Delsarte–Yudin and Cohn–Woo three-point bounds for 42 axes on ℝP⁶ with the Yukawa repulsion exp(−1.5r)/r

N = 42 undirected axes in ℝ⁷ act as classical particles. Two at an angle θ have the distance r = sin θ. The energy E sums exp(−1.5r)/r over all 861 pairs, and E₀ is its minimum.

Bounds are rounded outwards (lower ones down, upper ones up). The percentages that pairs and triples leave or close come from the printed bounds.

Write exp(−1.5r)/r as f(t), with t = cos²θ. The zonal polynomials of ℝP⁶ are P₁ = (7t − 1)/6, P₂ = (33t² − 18t + 1)/16, P₃ = (143t³ − 143t² + 33t − 1)/32, P₄ = (4199t⁴ − 6188t³ + 2730t² − 364t + 7)/384, … By the addition theorem, each structure factor S_k = 1 + (1/21) Σ_pairs P_k(t) is a sum of squares. For h = Σ c_k P_k,
E = 882 c₀ − 21 h(1) + Σ_pairs (f − h) + 21 Σ_(k≥1) c_k S_k,
so E₀ ≥ 882 c₀ − 21 h(1) if h ≤ f and c₁, c₂, … ≥ 0.

Where should h touch f? The uniform moments are ⟨t^j⟩ = 1/7, 1/21, 5/231, … If S₁ to S_m vanished, a particle's 41 partners would have Σ t^j = 42⟨t^j⟩ − 1 = 5, 1, −1/11, … up to j = m. Rule m, the Gauss or Radau quadrature for these sums, puts w partners at each root t of a polynomial. As f's derivatives are nonnegative, its Hermite interpolant there is an h ≤ f. Each has c_k ≥ 0, and proves E₀ ≥ 21 Σ w f. The last column is the rule's own 1 + Σ w P_(m+1)(t), which no real configuration can make negative. All entries are calculated from the unrounded t and w.
m | polynomial | t (w) | f(t) | lower bound | S_(m+1)
1 | 41t − 5 | 0.122 (41) | 0.2617 | 225.32 | −0.80
2 | t(5t − 1) | 0 (16), 1/5 (25) | 0.2231, 0.2923 | 228.414 | 1.3
At m = 3, 11t² + 6t − 1 has a root outside (0, 1). Rule 2 has S₄ = 1.3, S₅ = 0.48, S₆ = 1.4, S₇ = 0.86, S₈ = 0.98, and nothing negative up to k = 14, so by duality those degrees add nothing.

For an explicit h of degree 2, round the nodes to 0, 0.2, 0.2 (doubled where h is tangent). Calculated unrounded and shown to 6 decimals, f's divided differences are
order 0: 0.22313, 0.292272, 0.292272
order 1: 0.345711, 0.427748
order 2: 0.410184
h = 0.22313 + 0.345711t + 0.410184t(t − 0.2)
= 0.22313 + 0.263674t + 0.410184t²
= 0.280331 + 0.417781 P₁ + 0.198877 P₂.
Here f − h = t(t − 0.2)² f⁽³⁾(ξ)/6 ≥ 0, h(1) = 0.896989 and E₀ ≥ 228.41.

Could real particles follow rule 2? Call its shells A, B. The polynomials ℓ_a = Σ ℓ_ak P_k that are 1 on shell a and 0 on the others are 0.2857 − 4.2857 P₁, 0.7143 + 4.2857 P₁. Sums of their products would be uniform averages, so a pair in shell c, at t, would carry 42 Σ ℓ_ak ℓ_bk P_k(t)/n_k − ℓ_a(1)δ_bc − ℓ_b(1)δ_ac triangles with the other sides a and b, where n_k = 1, 27 counts harmonics. The table uses the unrounded t and ℓ.
ab on c | Gram determinant (best signs) | count
AA on A | 1 | 6.667
AB on A | 0.8 | 8.333
BB on A | 0.6 | 16.667
AA on B | 0.8 | 5.333
AB on B | 0.6 | 10.667
BB on B | 0.579 | 13.333
The counts aren't all integers.

For three distinct particles x, y, z let u = x·y, v = x·z, p = y·z − uv and q = (1 − u²)(1 − v²). The zonal polynomials of the azimuths about x become Q₀ = 1, Q₁ = p, Q₂ = (6p² − q)/5, Q₃ = (8p³ − 3pq)/5, Q₄ = (80p⁴ − 48p²q + 3q²)/35, Q₅ = (24p⁵ − 20p³q + 3pq²)/7, … Averaged over triples, for i, j of the parity of k, M_k[i, j] = 40⟨u^i v^j Q_k⟩ + ⟨u^(i+j) (1 − u²)^k⟩ is positive semidefinite, by the same addition theorem, and the Gram determinant requires q ≥ p². A semidefinite program adds this up to total degree D, and interval arithmetic verifies its bound (D = 24 lost precision and is left out).
D | moments | nearest shells t (w) with w > 0.06, uncertified | lower bound | seconds
8 | 14 | 0 (16), 0.2 (25) | no gain | 0.2
12 | 33 | 0 (16), 0.2 (25) | no gain | 0.2
16 | 63 | 0 (16), 0.2 (25) | no gain | 0.6
20 | 107 | 0 (16), 0.2 (24.8), 0.25 (0.2) | 228.415 | 3.9

The best of 1000 numerical descents has, numerically, 42 inequivalent sites, with t from 0 to 0.300. Its verified energy gives 228.415 ≤ E₀ ≤ 228.583. Random positions average 248.75, so the correlation energy (the amount that the upper bound saves) is 20.17. Pairs alone leave 0.84% of the correlation energy. Triples close 0% of that at D = 8, 0% at D = 12, 0% at D = 16 and 0.6% at D = 20, leaving 0.83%.